Torsional levels of chloroacetyl fluoride

Let φ be the Cl–C–C–O dihedral angle of chloroacetyl fluoride (SMILES O=C(F)CCl). In cm⁻¹, on 2π-periodic functions,

H = −(d/dφ)F(d/dφ) + V, F = 1.01 + 0.01 cos φ + 0.16 cos 2φ,
V = 445 − 61 cos φ − 111 cos 2φ − 237 cos 3φ − 41 cos 4φ + 5 cos 5φ.

V was fitted to MP2/def2-TZVPP energies along a relaxed scan (rms error 4 cm⁻¹), and F to the inverse reduced moment of inertia; the rounded numbers define H. Let E₀ < E₁ < … be the levels whose states are even in φ. Bound the ground level E₀ and the spacings above it, and find what they prove about the shape of chloroacetyl fluoride. All claims are about this model, not about experiment.

Bounds, including derived ones, the tabulated min U and any figure marked "at least", are rounded outwards (lower ones down, upper ones up). Percentages come from the printed numbers.

Between 0° and 180°, V peaks at 63° (732.9) and 180° (586.0). The well at 0° has V = 0.000 and V″ = 3169.00, so its harmonic quantum is √(2·1.18000·3169.00) = 86.480 and its harmonic ground level 43.240. The well at 119° has V = 311.819 and V″ = 1644.56, so its harmonic quantum is √(2·0.921043·1644.56) = 55.040 and its harmonic ground level 339.339.

For any S(φ), Barta's inequality with exp S gives E₀ ≥ min U, where U = V − (FS′)′ − FS′². A cosine series S makes U a polynomial in cos φ, whose minimum is checked by Sturm's theorem.

S = 19.7 cos φ gives U ≈ 264.5 − 43.6 cos φ + 54.1 cos 2φ − 231.3 cos 3φ − 25.5 cos 4φ + 5.0 cos 5φ, with the minima 23.2 at 0° and 24.3 at 113°.

S = 22.82 cos φ + 3.25 cos 2φ gives a U with the minima 42.212 at 7° and 42.254 at 101°.

S = 20.844315 cos φ + 5.198735 cos 2φ − 0.6404167 cos 3φ gives a U with the minima 42.333096 at 0°, 42.333096 at 12° and 42.333135 at 71°.

cosines in S | best min U found | distance to the upper bound 42.333360, relative to the zero-point energy 42.3 | time
1 | 23.2 | 45% | 80 ms
2 | 42.21 | 0.29% | 100 ms
3 | 42.33309 | 0.00064% | 200 ms

Excited levels need another argument. Keep cos mφ for m ≤ M. Within the omitted waves H ≥ 0.84m², and only the first 5 of them couple back, so a finite matrix bounds every level from below. That floor passes E₂ only from m ≈ √(338.8/0.84) = 20.1. The upper ends are Ritz values, and the results after this table use M = 36. Rows that would repeat the one above are left out.

M | E₀ | E₂ | time
6 | [−56, 72] | [46, 432] | 7 ms
12 | [32, 44] | [135, 339] | 10 ms
18 | [42.315, 42.343] | [249, 339] | 20 ms
24 | [42.333346, 42.333372] | [338.821796, 338.821805] | 20 ms
30 | [42.333359, 42.333360] | [338.821802, 338.821803] | 20 ms

In this table Barta's bound with 3 cosines is passed at M = 24. The lowest harmonic level, 43.240, is too high by at least 0.90.

With E₁ in [206.1029, 206.1030], the spacing E₁ − E₀ is 163.76 to 163.77. The same truncation works in the other sector, where the bounds are subtracted before rounding. Among sin mφ, the lowest level is 83.453 to 83.454 above E₀. E₀ is about 543.7 below the lowest peak, at 180°.

Which levels belong to the well at 119°? A Ritz vector's residual, over the certified distance to the neighbouring levels, bounds the error in any probability (Davis–Kahan), here by 4×10⁻⁶. The weights from 63° to 180°, with its symmetric images, are:

level | energy | weight
E₀ | [42.333359, 42.333360] | ≤ 0.001
E₁ | [206.1029, 206.1030] | ≤ 0.001
E₂ | [338.821802, 338.821803] | ≥ 0.999

So E₂ is the first of these levels to lie mostly in that range, and it is below the well's rim, 732.9. That conformer of chloroacetyl fluoride is 296.48 to 296.49 cm⁻¹ above the ground level. Against the well at 0°, the minima alone would say 311.82, and the harmonic levels 296.10.

Gaps and ratios use the printed bounds unless stated. Intermediate decimals and uncertified values are each rounded from full precision.